Casimir inequalities for a spin-(3/2, ½, ½) Heisenberg strip with three sites and one pentagon per cell

Each cell n ∈ ℤ has spins aₙ, bₙ and cₙ of lengths 3/2, ½ and ½ (ħ = 1), and

H = Σₙ [aₙ·bₙ + aₙ·cₙ + cₙ·aₙ₊₁ + bₙ·bₙ₊₁].

Bound the ground-state energy per cell, e, in exact rationals by adding angular momenta.

Bounds and percentage ranges are rounded outwards (lower ends down, upper ends up), but a fraction's decimal after ≈ is rounded to the nearest. The gap and percentages come from the printed bounds.

Averaged over n, let x = ⟨aₙ·bₙ⟩, y = ⟨aₙ·cₙ + cₙ·aₙ₊₁⟩/2 and z = ⟨bₙ·bₙ₊₁⟩, so that e = x + 2y + z. A block here is two groups of spins, with one coupling inside each and one between them. The pairs in a group of total length A add up to [A(A + 1) − Σs(s + 1)]/2, and groups of lengths A ≥ B have a scalar product in [−B(A + 1), AB]. A block's lowest level, averaged over its images under the lattice's symmetries, is a linear inequality on the means, and a linear program combines these.

Single bonds give x ≥ −5/4, y ≥ −5/4 and z ≥ −3/4, so e ≥ −5/4 − 5/2 − 3/4 = −9/2 = −4.5.

Blocks of three spins:
- b₂·(b₁ + a₂) ≥ −½×(2 + 1), so x + z ≥ −3/2 (the last optimum had −2).
- c₁·(a₁ + a₂) ≥ −½×(3 + 1), so y ≥ −1 (was −5/4).
Then e = (x + z) + 2y ≥ −3/2 − 2 = −7/2 = −3.5. An optimal point is x = −5/4, y = −1, z = −1/4. Such blocks of four, five or six gain nothing in x, y and z alone.

Bring in the uncoupled p = ⟨aₙ·bₙ₊₁ + bₙ·aₙ₊₁⟩/2 and q = ⟨aₙ·aₙ₊₁⟩, which must cancel in the end:
- b₂·(b₁ + a₂ + b₃) ≥ −½×(5/2 + 1), so x + 2z ≥ −7/4.
- With b₁ + a₂ of length 1 or 2, 4 b₂·(b₁ + a₂) + b₁·a₂ is at least −4 − 5/4 = −21/4 or −6 + 3/4 = −21/4, so 4x + 4z + p ≥ −21/4.
- With b₁ + b₂ of length 0 or 1, (a₁ + a₂)·(b₁ + b₂) + 4 b₁·b₂ is at least 0 − 3 = −3 or −4 + 1 = −3, so x + 2z + p ≥ −3/2.
- With a₁ + b₁ and a₂ + b₂ of lengths (1, 1), (1, 2), (2, 1) or (2, 2), −2 (a₁ + b₁)·(a₂ + b₂) + a₁·b₁ + 2 a₂·b₂ is at least −2 − 5/4 − 5/2 = −23/4, −4 − 5/4 + 3/2 = −15/4, −4 + 3/4 − 5/2 = −23/4 or −8 + 3/4 + 3/2 = −23/4, so 3x − 2z − 4p − 2q ≥ −23/4.
- With a₁ + a₂ of length 0, 1, 2 or 3, 6 c₁·(a₁ + a₂) + a₁·a₂ is at least 0 − 15/4 = −15/4, −6 − 11/4 = −35/4, −9 − 3/4 = −39/4 or −12 + 9/4 = −39/4, so 12y + q ≥ −39/4.
Then e = (1/6)(x + 2z) + (1/12)(4x + 4z + p) + (1/4)(x + 2z + p) + (1/12)(3x − 2z − 4p − 2q) + (1/6)(12y + q) ≥ −7/24 − 7/16 − 3/8 − 23/48 − 13/8 = −77/24 ≈ −3.2083. An optimal point is x = −1, y = −11/12, z = −3/8, p = 1/4, q = 5/4.

Bring in the uncoupled r = ⟨bₙ·bₙ₊₂⟩, which must cancel in the end:
- With b₁ + a₂ + b₃ of length ½, 3/2 or 5/2, 5 b₂·(b₁ + a₂ + b₃) + b₁·a₂ + b₁·b₃ + a₂·b₃ is at least −15/4 − 9/4 = −6, −25/4 − 3/4 = −7 or −35/4 + 7/4 = −7, so 5x + 10z + 2p + r ≥ −7.
- b₁·b₃ ≤ ½×½, so r ≤ 1/4.
Then e = (1/12)(4x + 4z + p) + (5/36)(x + 2z + p) + (1/12)(3x − 2z − 4p − 2q) + (1/18)(5x + 10z + 2p + r) + (1/6)(12y + q) − (1/18)r ≥ −7/16 − 5/24 − 23/48 − 7/18 − 13/8 − 1/72 = −227/72 ≈ −3.1528. An optimal point is x = −7/6, y = −67/72, z = −1/8, p = −1/12, q = 17/12, r = 1/4.

All two-group blocks of up to six among seven consecutive spins (ordered a₁, b₁, c₁, a₂, …), with 13 unknowns, stay at −227/72. The uncoupled p, q and r were picked with hindsight, by trying subsets of the means in this program's certificate.

From above, take products of blocks in which two groups at full length are coupled to their least total spin. The projection theorem gives the moments, and a bond between blocks has their product. Periods of 1, 2 and 3 cells were searched.
- Single spins, repeated every cell: point a₁ up and b₁, c₁ down. Then x = −3/4, y = −3/4 and z = 1/4, so e ≤ −2.
- Pairs, repeated every cell: couple a₁ with b₁ to total spin 1, pointing up, so that ⟨a₁·b₁⟩ = −5/4, ⟨aᶻ₁⟩ = 5/4 and ⟨bᶻ₁⟩ = −1/4; point c₁ down. Then x = −5/4, y = −5/8 and z = 1/16, so e ≤ −39/16 = −2.4375.
- Up to five spins, repeated every cell: couple a₁ with b₁ + c₁ (spin 1) to total spin ½, pointing up, so that, for example, ⟨a₁·b₁⟩ = −5/4, ⟨aᶻ₁⟩ = 5/6 and ⟨bᶻ₁⟩ = −1/6. Then x = −5/4, y = (−5/36 − 5/4)/2 = −25/36 and z = 1/36, so e ≤ −47/18 ≈ −2.6111.

Numerically, locally translation-invariant density matrices on 9 spins certify e ≥ −3.0433 (2 s for the best cluster tried), and a matrix-product state of bond dimension 32 certifies e ≤ −3.0374 (1 s). The gap between the rational bounds −227/72 and −47/18 is 0.542, about 18% of |e| ≈ 3.0374. By the numerical bounds, the rational lower bound's own error is 20 to 22% of that gap.

The matrix-product state has x = −1.2291, y = −0.9047, z = 0.0011, p = −0.2011, q = 1.2277 and r = 0.0477 (uncertified). Its excess over −227/72 is the sum of each inequality's slack times its multiplier:

inequality | slack | multiplier | product
4x + 4z + p ≥ −21/4 | 0.1369 | 1/12 | 0.0114
x + 2z + p ≥ −3/2 | 0.0720 | 5/36 | 0.0100
3x − 2z − 4p − 2q ≥ −23/4 | 0.4095 | 1/12 | 0.0341
5x + 10z + 2p + r ≥ −7 | 0.5110 | 1/18 | 0.0284
12y + q ≥ −39/4 | 0.1213 | 1/6 | 0.0202
r ≤ 1/4 | 0.2023 | 1/18 | 0.0112

These products, from the rounded means, add up to 0.1153.

With coupling J on the z bonds, e = x + 2y + Jz. Keep to coupled pairs. Other blocks then matter too:
- b₂·(b₁ + b₃) ≥ −½×(1 + 1), so z ≥ −1/2.

J | optimal x, y, z | e ≥
0 to 2 | −5/4, −1, −1/4 | −13/4 − (1/4)J
2 to 4 | −3/4, −1, −1/2 | −11/4 − (1/2)J